Consistent marginals for a spin-½ chain with XIX, YYZ, ZYY, YZY and ZXZ terms

Each site n ∈ ℤ has a spin ½, with Pauli matrices Xₙ, Yₙ, Zₙ, and

H = Σₙ [XₙXₙ₊₂ − 2 (YₙYₙ₊₁Zₙ₊₂ + ZₙYₙ₊₁Yₙ₊₂) − 1.5 YₙZₙ₊₁Yₙ₊₂ − 0.5 ZₙXₙ₊₁Zₙ₊₂].

Bound the ground-state energy per site, e, by requiring a cluster's density matrix to look translation invariant.

Gaps and percentages come from the printed, rounded numbers, unless stated otherwise.

On sites 1…4, sharing each term equally among its copies gives

K = (1/2) (X₁X₃ + X₂X₄) − Y₁Y₂Z₃ − Y₂Y₃Z₄ − Z₁Y₂Y₃ − Z₂Y₃Y₄ − (3/4) (Y₁Z₂Y₃ + Y₂Z₃Y₄) − (1/4) (Z₁X₂Z₃ + Z₂X₃Z₄),

whose translates add up to H. The lowest of the 16 levels of K is −3.7594. So e ≥ −3.760 (bounds are verified and rounded outwards). Averaged over translations, the true state has the same reduced density matrix (marginal) on sites 1, 2, 3 and on 2, 3, 4, and minimizing ⟨K⟩ under that condition raises the bound to −3.188. To see what matters, each row below requires one more operator to have the same mean on all its copies in the cluster. Each was picked for its gain and simplicity, from up to 13 tried at that step. Any last rows that gained almost nothing are left out.

operator | copies' means in the previous optimal density matrix | e ≥ | part of the full gain so far | lost if only this row is dropped (from unrounded values)
XₙXₙ₊₁ | 0.27, 0.92, 0.27 | −3.418 | 60% | 84%
ZₙXₙ₊₁ | 0.00, 0.72, 0.26 | −3.312 | 78% | 9%
XₙZₙ₊₁ | 0.23, 0.64, −0.06 | −3.231 | 92% | 9%
XₙYₙ₊₁Yₙ₊₂ | −0.10, −0.00004 | −3.223 | 94% | 3%
YₙYₙ₊₁Xₙ₊₂ | 0.01, −0.14 | −3.209 | 96% | 3%
ZₙZₙ₊₁ | −0.10, 0.14, −0.10 | −3.205 | 97% | 0.6%

The multipliers of these conditions add terms that cancel between translates. Rounded, they give the certificate

K′ = 0.5 X₁X₃ + 0.5 X₂X₄ − Y₁Y₂Z₃ − Y₂Y₃Z₄ − Z₁Y₂Y₃ − Z₂Y₃Y₄ − 0.75 Y₁Z₂Y₃ − 0.75 Y₂Z₃Y₄ − 0.25 Z₁X₂Z₃ − 0.25 Z₂X₃Z₄ − 0.38 X₁X₂ + 0.76 X₂X₃ − 0.38 X₃X₄ − 0.38 Z₁X₂ + 0.32 Z₂X₃ + 0.06 Z₃X₄ + 0.06 X₁Z₂ + 0.32 X₂Z₃ − 0.38 X₃Z₄ − 0.24 X₁Y₂Y₃ + 0.24 X₂Y₃Y₄ + 0.24 Y₁Y₂X₃ − 0.24 Y₂Y₃X₄ − 0.02 Z₁Z₂ + 0.04 Z₂Z₃ − 0.02 Z₃Z₄.

The lowest of the 16 levels of K′ is −3.2175. So e ≥ −3.218. The last row's −3.205 uses the multipliers before rounding, and the full −3.188 uses all the conditions, in separate certificates.

Matrix-product states of bond dimension χ give e ≤ −2.128 (χ = 2), −2.659 (χ = 4), −2.786 (χ = 8), −2.818 (χ = 16) and −2.824 (χ = 32). The best product state found has −2.119, so the correlation energy is about 0.705. The table's three lower bounds impose no condition, equal means for the terms of H, and equal marginals. The gap from the third to −2.824 is given relative to the correlation energy.

cluster | states | no condition | terms of H | marginals | gap | time
1, 2, 3 | 8 | −4.582 | −4.582 | −4.536 | 243% | 0.01 s
1…4 | 16 | −3.760 | −3.603 | −3.188 | 52% | 0.01 s
1…5 | 32 | −3.235 | −3.231 | −3.181 | 51% | 0.02 s
1…6 | 64 | −3.266 | −3.187 | −3.181 | 51% | 0.08 s
1…7 | 128 | −3.160 | −3.036 | −2.967 | 20% | 2 s

Hence −2.967 ≤ e ≤ −2.824. The lower bound comes from the marginals on sites 1…7, by a separate certificate that is not printed. On sites 1…7, operators outside H close 33% of the gap left at −3.036.

uncertified mean (a selection) | optimum on 4 spins | on 7 | trial state
XₙXₙ₊₂ | 0.113 | 0.098 | 0.075
YₙYₙ₊₁Zₙ₊₂ | 0.532 | 0.485 | 0.450
ZₙYₙ₊₁Yₙ₊₂ | 0.532 | 0.485 | 0.450
YₙZₙ₊₁Yₙ₊₂ | 0.763 | 0.730 | 0.700
ZₙXₙ₊₁Zₙ₊₂ | 0.061 | 0.063 | 0.102
XₙXₙ₊₁ | 0.455 | 0.417 | 0.388
ZₙXₙ₊₁ | 0.051 | 0.034 | 0.055
XₙZₙ₊₁ | 0.051 | 0.034 | 0.055

The optimum has entropy 1.83 bits on sites 1…4 but 2.00 on 1, 2, 3, a drop that no translation-invariant state can have. On 1…7 the drop is 0.29 bits.

With coefficient g on O = ZₙXₙ₊₁Zₙ₊₂, equal marginals within sites 1…6 and freshly optimized trial states with χ ≤ 16 give:

g | e ≥ | e ≤ | product state | gap | ⟨O⟩ at the optimum | in the trial state
−0.25 | −3.177 | −2.798 | −2.118 | 56% | 0.010 | 0.052
−0.5 | −3.181 | −2.818 | −2.119 | 52% | 0.020 | 0.113
−0.75 | −3.187 | −2.855 | −2.123 | 45% | 0.032 | 0.189
−1 | −3.197 | −2.914 | −2.127 | 36% | 0.052 | 0.285
−1.5 | −3.277 | −3.135 | −2.140 | 14% | 0.445 | 0.616